Ground-state bootstrap of three coupled Kerr oscillators with two-photon driving

Bosonic modes a, b and c have, with no cut-off on the number of quanta,
  H = a†²a² − a†a − (a†² + a²) + b†²b² − b†b − (b†² + b²) + c†²c² − c†c − (c†² + c²) − (a†b† + ab) − (b†c† + bc).
Bound its lowest eigenvalue E₀ on both sides.

Bounds, including derived ones, are rounded outwards (lower ones down, upper ones up). Widths and growth factors come from the printed numbers.

Means are taken in a ground state, averaged over (a, b, c) → (−a, −b, −c), (a, c) → (c, a) and complex conjugation, so they are real. The equations of motion are
  [a, H] = 2a†a² − 2a† − a − b†
  [b, H] = 2b†b² − a† − 2b† − b − c†
  [c, H] = 2c†c² − b† − 2c† − c
Stationarity, ⟨[O, H]⟩ = 0, gives
  O = a²: 4⟨a†a³⟩ − 4⟨a†a⟩ − 2⟨b†a⟩ − 2 = 0
  O = a†b: −2⟨a†b†a²⟩ + 2⟨b†²ab⟩ − ⟨a²⟩ − ⟨ac⟩ + ⟨b²⟩ = 0
  O = ab: 2⟨a†a²b⟩ + 2⟨b†ab²⟩ − ⟨a†a⟩ − 2⟨ab⟩ − 4⟨b†a⟩ − ⟨c†a⟩ − ⟨b†b⟩ − 1 = 0
  O = b²: 4⟨b†b³⟩ − 2⟨b†a⟩ − 4⟨b†b⟩ − 2⟨c†b⟩ − 2 = 0
  O = c²: 4⟨c†c³⟩ − 2⟨c†b⟩ − 4⟨c†c⟩ − 2 = 0
No operator lowers the ground energy, so ⟨O†[H, O]⟩ ≥ 0:
  O = a: −2⟨a†²a²⟩ + 2⟨a²⟩ + ⟨a†a⟩ + ⟨ab⟩ ≥ 0
  O = a†: 2⟨a†²a²⟩ − 2⟨a²⟩ + 3⟨a†a⟩ − ⟨ab⟩ − 1 ≥ 0
  O = b: −2⟨b†²b²⟩ + ⟨ab⟩ + 2⟨b²⟩ + ⟨b†b⟩ + ⟨bc⟩ ≥ 0
  O = b†: 2⟨b†²b²⟩ − ⟨ab⟩ − 2⟨b²⟩ + 3⟨b†b⟩ − ⟨bc⟩ − 1 ≥ 0
  O = a†a: 4⟨a²⟩ + ⟨ab⟩ ≥ 0
  O = a†b: 2⟨a†²b†a²b⟩ − 2⟨a†b†²ab²⟩ + ⟨a†a²b⟩ − 2⟨b†a²b⟩ + 2⟨a†ab²⟩ + 4⟨a†b†ab⟩ + ⟨a†abc⟩ − ⟨b†ab²⟩ − 2⟨b†²b²⟩ + 2⟨ab⟩ + 2⟨b²⟩ + ⟨bc⟩ ≥ 0

By themselves, squares O†O with O above degree 2 add nothing, since their leading terms can't cancel. They count in the rows that impose both ⟨O†O⟩ ≥ 0 and ⟨O†[H, O]⟩ ≥ 0. The table has the least and greatest ⟨H⟩ that the constraints allow, for all O up to a degree, from exactly checked semidefinite duals. The width between them is relative to 0.816, the best upper bound's gain over the best coherent state, whose energy is about −14.208.

constraints | free moments | lower | upper | width | seconds
squares only | 46 | −15.096 | none | — | 0.08
both, degree 2 | 81 | −15.087 | −3.505 | 14 | 0.3
both, degree 3 | 272 | −15.036 | −7.453 | 9.3 | 11

A trial state with 18 oscillator states a mode gives E₀ ≤ −15.024. With constraints left out at degree 3, each bound's distance from the opposite end of the best interval, [−15.036, −15.024], grows by the factor in brackets:

restriction | lower | upper
O above degree 2 only annihilates | −15.084 (×5.0) | −3.639 (×1.5)
O above degree 2 has at most one creation operator | −15.064 (×3.3) | −5.214 (×1.3)
no O above degree 2 mixes modes | −15.085 (×5.1) | −4.272 (×1.4)
⟨O†[H, O]⟩ ≥ 0 only to degree 2, stationarity kept | −15.038 (×1.2) | −6.483 (×1.1)
⟨O†O⟩ only to degree 2 | −15.083 (×4.9) | −4.915 (×1.3)

With ⟨H⟩ at most the trial state's energy, the constraints bound other means, beside uncertified values.

mean of | certified at degree 3 | an optimum with squares only
a†a | [2.182, 2.199] | 2.20
b†b | [2.570, 2.587] | 2.59
a†²a² | [4.076, 4.128] | 4.09
a†² + a² | [3.908, 3.934] | 3.92
a†b + b†a | [4.556, 4.594] | 4.58
a†b† + ab | [4.778, 4.811] | 4.80
a†b†ab | [5.851, 5.905] | 5.92

The best coherent state, rounded to a = −1.4, b = −1.6 and c = −1.4, gives E₀ ≤ −14.163. The ratio ⟨a†²a²⟩/⟨a†a⟩² is in [0.842, 0.868], so the number distribution is narrower than Poisson's. The covariance of a†a and b†b is positive, in [0.16, 0.30].